A moment hierarchy for spins 3/2 on a 10-site fragment of the face-centred cubic lattice

All 10 sites have spin s = 3/2. H = Σ J Sᵢ·Sⱼ over 19 bonds:
J = 1 on the path 1–2–…–5, the path 6–7–…–10, 1–6, 1–7, 2–6, 2–7, 2–8, 3–8, 3–9, 4–9, 4–10, 5–9, 5–10
It has 1,048,576 states and 8 site symmetries. Enclose its ground-state energy E₀.

Bounds are rounded outwards (lower ones down, upper ones up). Gaps and percentages come from the printed bounds.

Luttinger–Tisza. As a matrix, J + diag(μ) ⪰ 0 for μ = 1 on {1,5,6,10}, 3 on {2,9} and 2 on {3,4,7,8}. Then H + ½Σ μSᵢ² is a sum of squares, and E₀ ≥ −½Σ μ s(s+1) = −½(4×1×3.75 + 2×3×3.75 + 4×2×3.75) ≥ −33.750. With s² instead, unentangled states have ⟨H⟩ ≥ −20.250.

Or split H into solvable pieces and their symmetry images, and add up the minima. S(A) sums the spins on the sites A:
  0.5 S(1,2,6,7)² ≥ 0; likewise S(4,5,9,10)²
  0.25 S(2,3,8)² ≥ 0.25×(1/2)×(3/2) = 0.1875; likewise S(3,8,9)²
  0.5 S₃·S(2,4) ≥ −0.5×(3/2)×(3 + 1) = −3; likewise S₈·S(7,9)
  0.5 S₃·S(4,9) ≥ −0.5×(3/2)×(3 + 1) = −3; likewise S₈·S(2,7)
Pairs in several pieces get their full J: 2×0.5 = 1 on 2–3, 2–8, 3–4, 3–8 (and pairs equivalent by symmetry). Subtract the squares' s(s+1) terms, 5.5×3.75 = 20.625. So E₀ ≥ 2×0.1875 − 2×3 − 2×3 − 20.625 = −32.25. Luttinger–Tisza's optimum would make 0.5 S₃·S(2,4) ≈ −3.75, below its minimum.

From above, couple spins of sizes a and b to c (a ⊗ b → c), step by step. In a coupled state Sᵢ acts as gᵢS(A) (projection theorem), with g = 1 at first. Joining A to B adds the energy K times the product S(A)·S(B), where K = Σ J gᵢgⱼ over the bonds between them:
  Align S(2,9) to 3: g = 1/2.
  S₅ with S₁₀, 3/2 ⊗ 3/2 → 2: product (6 − 3.75 − 3.75)/2 = −0.75, K = 1, energy −0.75; g scales by 1/2 and 1/2.
  S₁ with S₆, 3/2 ⊗ 3/2 → 2: product (6 − 3.75 − 3.75)/2 = −0.75, K = 1, energy −0.75; g scales by 1/2 and 1/2.
  S(1,6) with S₈, 2 ⊗ 3/2 → 7/2: product (15.75 − 6 − 3.75)/2 = 3, K = 0, energy 0; g scales by (6 + 3)/15.75 = 4/7 and 3/7.
  S₃ with S(5,10), 3/2 ⊗ 2 → 7/2: product (15.75 − 3.75 − 6)/2 = 3, K = 0, energy 0; g scales by (3.75 + 3)/15.75 = 3/7 and 4/7.
  S(1,6,8) with S₇, 7/2 ⊗ 3/2 → 2: product (6 − 15.75 − 3.75)/2 = −6.75, K = 2×1×(2/7) + 1×(3/7) = 1, energy −6.75; g scales by (15.75 − 6.75)/6 = 3/2 and −1/2.
  S(3,5,10) with S₄, 7/2 ⊗ 3/2 → 2: product (6 − 15.75 − 3.75)/2 = −6.75, K = 1×(3/7) + 2×1×(2/7) = 1, energy −6.75; g scales by (15.75 − 6.75)/6 = 3/2 and −1/2.
  S(1,6,7,8) with S(3,4,5,10), 2 ⊗ 2 → 4: product (20 − 6 − 6)/2 = 4, K = 1×(9/14)×(9/14) = 81/196, energy 81/49; g scales by 1/2 and 1/2.
  S(1,3…8,10) with S(2,9), 4 ⊗ 3 → 1: product (2 − 20 − 12)/2 = −15, K = 4×1×(3/14)×(1/2) + 4×1×(9/28)×(1/2) + 2×1×(−1/4)×(1/2) = 23/28, energy −345/28.
So E₀ ≤ −2×0.75 − 2×6.75 + 81/49 − 345/28 = −5031/196, with S = 1.

Matrix-product states of spin 1 keeping 10, 30 and 50 multiplets (1 s) certify E₀ ≤ −26.207, −26.223 and −26.223. From below, minimize ⟨H⟩ over moments that obey ⟨O†O⟩ ≥ 0 for O in a growing span of operators, and two commutator conditions that any ground state meets. Quadratics are Sᵢ·Sⱼ, Sᵢ×Sⱼ and the symmetric traceless tensors SᵢᵃSⱼᵇ (also with i = j). Gaps are relative to the best trial energy, −26.223:
  the identity and the 10 spins, which is Luttinger–Tisza with the best μ (17 moments, <0.1 s): E₀ ≥ −33.750, gap 29%
  + quadratics on the 19 bonds (182 moments, <0.1 s): E₀ ≥ −26.986, gap 2.9%
  + quadratics on 32 pairs within distance 2 (270 moments, 0.2 s): E₀ ≥ −26.660, gap 1.7%
  + quadratics on all 45 pairs (290 moments, 0.2 s): E₀ ≥ −26.616, gap 1.5%
  + ⟨[H, Sᵢ·Sⱼ×Sₖ]⟩ = 0 (290 moments, 0.2 s): E₀ ≥ −26.587, gap 1.4%
  + ⟨[O†, [H, O]]⟩ ≥ 0 (290 moments, 0.9 s): E₀ ≥ −26.565, gap 1.3%
  + Sᵢ(Sⱼ·Sₖ) and Sᵢ·Sⱼ×Sₖ on connected sites (1549 moments, 3 s): E₀ ≥ −26.413, gap 0.72%
So −2.6413 ≤ E₀/10 ≤ −2.6223. Entanglement gains at least −20.25 + 26.223 = 5.973, and the enclosure's width, 0.19, is 3.2% of that.

The quadratics gain 7.134 in reaching −26.616. That bound falls to −27.344 (10% of the gain lost) without Sᵢ·Sⱼ, falls to −31.033 (62% of the gain lost) without Sᵢ×Sⱼ and falls to −26.621 (under 1% of the gain lost) without the tensors.

Uncertified mean ⟨Sᵢ·Sⱼ⟩ in the last relaxation (trial state in brackets), for 30 of the 45 pairs:
  distance 1: −2.09 (−1.71) on 4 pairs like 1–2, 0.43 (−0.75) on 2 pairs like 1–6, −2.23 (−1.87) on 4 pairs like 1–7, −2.40 (−2.40) on 2 pairs like 2–3, 1.84 (1.69) on 2 pairs like 2–7, −2.27 (−2.15) on 2 pairs like 2–8, −2.81 (−2.86) on 2 pairs like 3–4
  distance 2: 1.24 (0.88) on 4 pairs like 1–3
  distance 3: −0.99 (−0.68) on 4 pairs like 1–4
  distance 4: 1.08 (0.66) on 4 pairs like 1–5
The pieces' gap of 23% arises as the trial state's unrounded correlations give 0.5 S(1,2,6,7)² ≈ 1.3 against 0, 0.25 S(2,3,8)² ≈ 1.04 against 0.1875, 0.5 S₃·S(2,4) ≈ −2.63 against −3 and 0.5 S₃·S(4,9) ≈ −2.50 against −3.

With ⟨H⟩ at most the trial energy, quadratics and commutators certify that in any ground state ⟨Sᵢ·Sⱼ⟩, averaged over the 2 pairs like 2–7, is in [0.85, 2.11], out of [−3.75, 2.25]. Likewise 0.7 ≤ S(S+1) ≤ 11.9, so the total spin is between 1 and 2.